Ground-state energy of a 3:1 mixture of point ions with Z = 1 and 3 in 3 dimensions

Classical point ions of the species P and Q, with charges Z = 1 and 3, fill space in the proportions 3:1. The pair energy is Z_i Z_j/r. A rigid background of charge density −1 neutralizes them, so a formula unit takes the volume 6. Bound E₀, the infimum of the energy per formula unit P₃Q over all periodic arrangements, with any cell.

Bounds are rounded outwards (lower ones down, upper ones up). Gaps and other differences come from the printed bounds.

Spread each charge over a ball of radius a. That can only lower the repulsions, and the smeared system's field energy is nonnegative. Undoing the self-energy and the change in the background's attraction leaves −3Z²/(5a) − 2πZa²/5 per particle (Onsager, Lieb and Narnhofer). With one radius for all, the best volume is ΣZ²/ΣZ = 12/6, so a = 0.7816 and E₀ ≥ −13.818 (bounds use the unrounded a). It's better to let each cover just the background that it neutralizes, which gives −0.9Z²/a:
species | a | bound per particle | number
P | 0.62035 | −1.450793 | 3
Q | 0.89470 | −9.053312 | 1
The sum is E₀ ≥ −13.4057.

Neutral crystals can coexist as thick slabs, and their energies add. The table gives Ewald energies per particle. It has the pure crystals and the best compounds tried (overall or for this composition), whose free parameters are tuned within a range.
formula | structure type | if unmixed | change | value, at most
P | bcc | – | – | −1.444230
Q | bcc | – | – | −9.012363
PQ | CsCl | −5.228297 | 0.0021 | −5.226245
PQ₂ | MoSi₂ (c/a = 3.48) | −6.489652 | 0.0016 | −6.488032
P₃Q | BiF₃ | −3.336263 | 0.018 | −3.318044
P₃Q | Cr₃Si | −3.336263 | 0.024 | −3.312032
P₃Q | AuCu₃ | −3.336263 | 0.032 | −3.303859
P₅Q | CaCu₅ (c/a = 0.71) | −2.705586 | −0.0021 | −2.707682
P₁₃Q | NaZn₁₃ | −1.984811 | 0.00018 | −1.984636
The lowest combination with the right composition is (2/5) Q + (3/5) P₅Q, with E ≤ −13.3526. Here P₅Q is P6/mmm with a = 2.356 and c/a = 0.706, Q at (0, 0, 0), P at (1/3, 2/3, 0) and (1/2, 0, 1/2). This state is 0.0531 above the better smearing bound. Overlaps account (from unrounded values) for 11.0% (P–P), 5.2% (P–Q) and 10.3% (Q–Q), and field energy for the rest.

More generally, replace each pair energy by a smooth h_ij(r) that is no larger. If the matrix of Fourier transforms ĥ_ij(k) is positive semidefinite, the sum of h over all pairs and self-pairs is a sum of squares over k, so keeping k = 0 alone gives E₀ ≥ [Σ n_i n_j ∫(h_ij − v_ij)/6 − Σ n_i h_ii(0)]/2, where n = 3, 1 and v_ij is the true pair energy. A semidefinite program takes h_ij as a Gaussian-smoothed pair energy plus a polynomial in r² times a Gaussian, and interval arithmetic verifies it. Its dual is the relaxed optimum, a set of neighbour shells (uncertified, and counted only above 0.02 neighbours) that no crystal need have. The uniform balls aren't among these functions, which is why a low degree can do worse. The table has the nearest shell of each kind of pair. Gaps are relative to the size of the upper bound.
method | P around P | Q around P | Q around Q | lower bound | gap | seconds (per Gaussian width)
one radius | – | – | – | −13.818 | 3.5% | –
own radii | – | – | – | −13.4057 | 0.40% | –
degree 3 | 14.8 at 1.21 | 2.12 at 1.44 | 11.3 at 1.68 | −13.459 | 0.80% | 0.2
degree 7 | 7.41 at 1.14 | 4.43 at 1.41 | 5.58 at 1.67 | −13.3940 | 0.31% | 0.2
degree 15 | 6.2 at 1.14 | 5.01 at 1.40 | 4.04 at 1.67 | −13.3858 | 0.25% | 0.4
degree 25 | 6.06 at 1.13 | 5.08 at 1.40 | 3.89 at 1.67 | −13.3855 | 0.25% | 0.9
So −13.3855 ≤ E₀ ≤ −13.3526. For comparison, Q has 8 Q around Q at 1.57; P₅Q has 4.8 P around P at 1.07, 1.2 Q around P at 1.36 and 2 Q around Q at 1.66.

Do the species mix? For one species with Z = 1 at density 1, the same method proves an energy ε of at least −1.448107 per particle. By scaling, a fully separated state, whatever its crystals, has E ≥ Σ n Z^(5/3) ε ≥ −13.3809, and the pure crystals above give E ≤ −13.3450. No trial state here is below −13.3809, so the bounds only show that mixing saves at most 0.0405 per formula unit.